Anticommutation bounds for the Ising–Dzyaloshinskii–Moriya model on a 9-site fragment of the triangular lattice

With Pauli matrices X, Y, Z on 9 sites, H is the sum of
−3ZᵢZⱼ + XᵢYⱼ − YᵢXⱼ on i–j = 1–2, 1–3, 2–3, 3–5, 3–6, 4–5, 4–8, 5–6, 5–8, 6–7, 6–9, 7–9
Bound its lowest eigenvalue E₀.

Bounds, including those on the stars' eigenvalues, are rounded outwards (lower ones down, upper ones up). Percentages come from the printed bounds.

The 36 terms alone give E₀ ≥ −12×3 − 24×1 = −60. If strings P anticommute in pairs, (Σ cP)² = Σ c². Split H into such groups, and add up their minima:
  −3Z₁Z₂ + X₂Y₃ ≥ −√10
  X₁Y₂ − Y₁X₃ − 3Z₂Z₃ ≥ −√11
  −Y₁X₂ − 3Z₁Z₃ − Y₂X₃ ≥ −√11
  X₁Y₃ + X₃Y₅ − 3Z₃Z₆ ≥ −√11
  −3Z₃Z₅ − Y₃X₆ + X₅Y₆ ≥ −√11
  −Y₃X₅ − 3Z₅Z₆ − Y₅X₈ ≥ −√11
  X₃Y₆ − Y₅X₆ − 3Z₆Z₇ ≥ −√11
  −3Z₄Z₅ − Y₄X₈ ≥ −√10
  X₄Y₅ − 3Z₄Z₈ + X₅Y₈ ≥ −√11
  −Y₄X₅ + X₄Y₈ − 3Z₅Z₈ ≥ −√11
  X₆Y₇ − Y₆X₉ + X₇Y₉ ≥ −√3
  −Y₆X₇ − 3Z₆Z₉ − Y₇X₉ ≥ −√11
  X₆Y₉ − 3Z₇Z₉ ≥ −√10
So E₀ ≥ −3×√10 − 9×√11 − √3 ≥ −41.069.

Halving some terms between two groups does better:
  −1.5Z₁Z₂ + 0.5X₁Y₃ − 0.5Y₂X₃ ≥ −√2.75
  −1.5Z₁Z₂ − 0.5Y₁X₃ + 0.5X₂Y₃ ≥ −√2.75
  0.5X₁Y₂ − 1.5Z₁Z₃ + 0.5X₂Y₃ ≥ −√2.75
  0.5X₁Y₂ − 0.5Y₁X₃ − 1.5Z₂Z₃ ≥ −√2.75
  −0.5Y₁X₂ − 1.5Z₁Z₃ − 0.5Y₂X₃ ≥ −√2.75
  −0.5Y₁X₂ + 0.5X₁Y₃ − 1.5Z₂Z₃ ≥ −√2.75
  −1.5Z₃Z₅ + 0.5X₃Y₆ − 0.5Y₅X₆ ≥ −√2.75
  −1.5Z₃Z₅ − 0.5Y₃X₆ + 0.5X₅Y₆ ≥ −√2.75
  0.5X₃Y₅ − 1.5Z₃Z₆ + 0.5X₅Y₆ ≥ −√2.75
  0.5X₃Y₅ − 0.5Y₃X₆ − 1.5Z₅Z₆ ≥ −√2.75
  −0.5Y₃X₅ − 1.5Z₃Z₆ − 0.5Y₅X₆ ≥ −√2.75
  −0.5Y₃X₅ + 0.5X₃Y₆ − 1.5Z₅Z₆ ≥ −√2.75
  −1.5Z₄Z₅ + 0.5X₄Y₈ − 0.5Y₅X₈ ≥ −√2.75
  −1.5Z₄Z₅ − 0.5Y₄X₈ + 0.5X₅Y₈ ≥ −√2.75
  0.5X₄Y₅ − 1.5Z₄Z₈ + 0.5X₅Y₈ ≥ −√2.75
  0.5X₄Y₅ − 0.5Y₄X₈ − 1.5Z₅Z₈ ≥ −√2.75
  −0.5Y₄X₅ − 1.5Z₄Z₈ − 0.5Y₅X₈ ≥ −√2.75
  −0.5Y₄X₅ + 0.5X₄Y₈ − 1.5Z₅Z₈ ≥ −√2.75
  −1.5Z₆Z₇ + 0.5X₆Y₉ − 0.5Y₇X₉ ≥ −√2.75
  −1.5Z₆Z₇ − 0.5Y₆X₉ + 0.5X₇Y₉ ≥ −√2.75
  0.5X₆Y₇ − 1.5Z₆Z₉ + 0.5X₇Y₉ ≥ −√2.75
  0.5X₆Y₇ − 0.5Y₆X₉ − 1.5Z₇Z₉ ≥ −√2.75
  −0.5Y₆X₇ − 1.5Z₆Z₉ − 0.5Y₇X₉ ≥ −√2.75
  −0.5Y₆X₇ + 0.5X₆Y₉ − 1.5Z₇Z₉ ≥ −√2.75
So E₀ ≥ −24×√2.75 ≥ −39.800.

Or split H into stars, each with half of each of one site's bonds. Their lowest eigenvalues are at least −3.001 for {1,2,4,7,8,9} and −6.001 for {3,5,6}, so E₀ ≥ −36.009.

From above, take a stabilizer state with Z₁Z₂ = Z₁Z₃ = Z₃Z₅ = Z₃Z₆ = Z₄Z₅ = Z₄Z₈ = Z₆Z₇ = Z₆Z₉ = +1. Then Z₂Z₃ = Z₁Z₂·Z₁Z₃ = +1, Z₅Z₆ = Z₃Z₅·Z₃Z₆ = +1, Z₅Z₈ = Z₄Z₅·Z₄Z₈ = +1 and Z₇Z₉ = Z₆Z₇·Z₆Z₉ = +1. The other 24 terms average 0, as each anticommutes with one of these (X₁Y₂ with Z₁Z₃, Y₁X₂ with Z₁Z₃, X₁Y₃ with Z₁Z₂, Y₁X₃ with Z₁Z₂, X₂Y₃ with Z₁Z₂, Y₂X₃ with Z₁Z₂, X₃Y₅ with Z₁Z₃, Y₃X₅ with Z₁Z₃, …). So E₀ ≤ −12×3 = −36.

Diagonalization certifies −36.00001 ≤ E₀ ≤ −35.99999. Relative to that upper bound, the groups are 11% off, the stars 0.025% and the stabilizer state <0.001%. A moment bound minimizes ⟨H⟩ requiring only ⟨O†O⟩ ≥ 0, for O in the span of 1 and:
  the 27 single Paulis (180 moments after symmetry): E₀ ≥ −56.785, 58% off
  the 36 terms, knowing only which anticommute (Lovász): E₀ ≥ −39.502, 9.7% off
  the terms, with their true products (474 moments): E₀ ≥ −36.0001, <0.001% off
  + all strings on a site or bond (1902 moments, 2 s): E₀ ≥ −36.0001, <0.001% off
  + products of touching terms (4830 moments, 22 s): E₀ ≥ −36.0001, <0.001% off

Uncertified means of each type of term:
term | Lovász | last relaxation | a ground state
ZZ | 0.912 | 1.000 | 1.000
XY | −0.278 | 0.000 | 0.000
YX | 0.278 | 0.000 | 0.000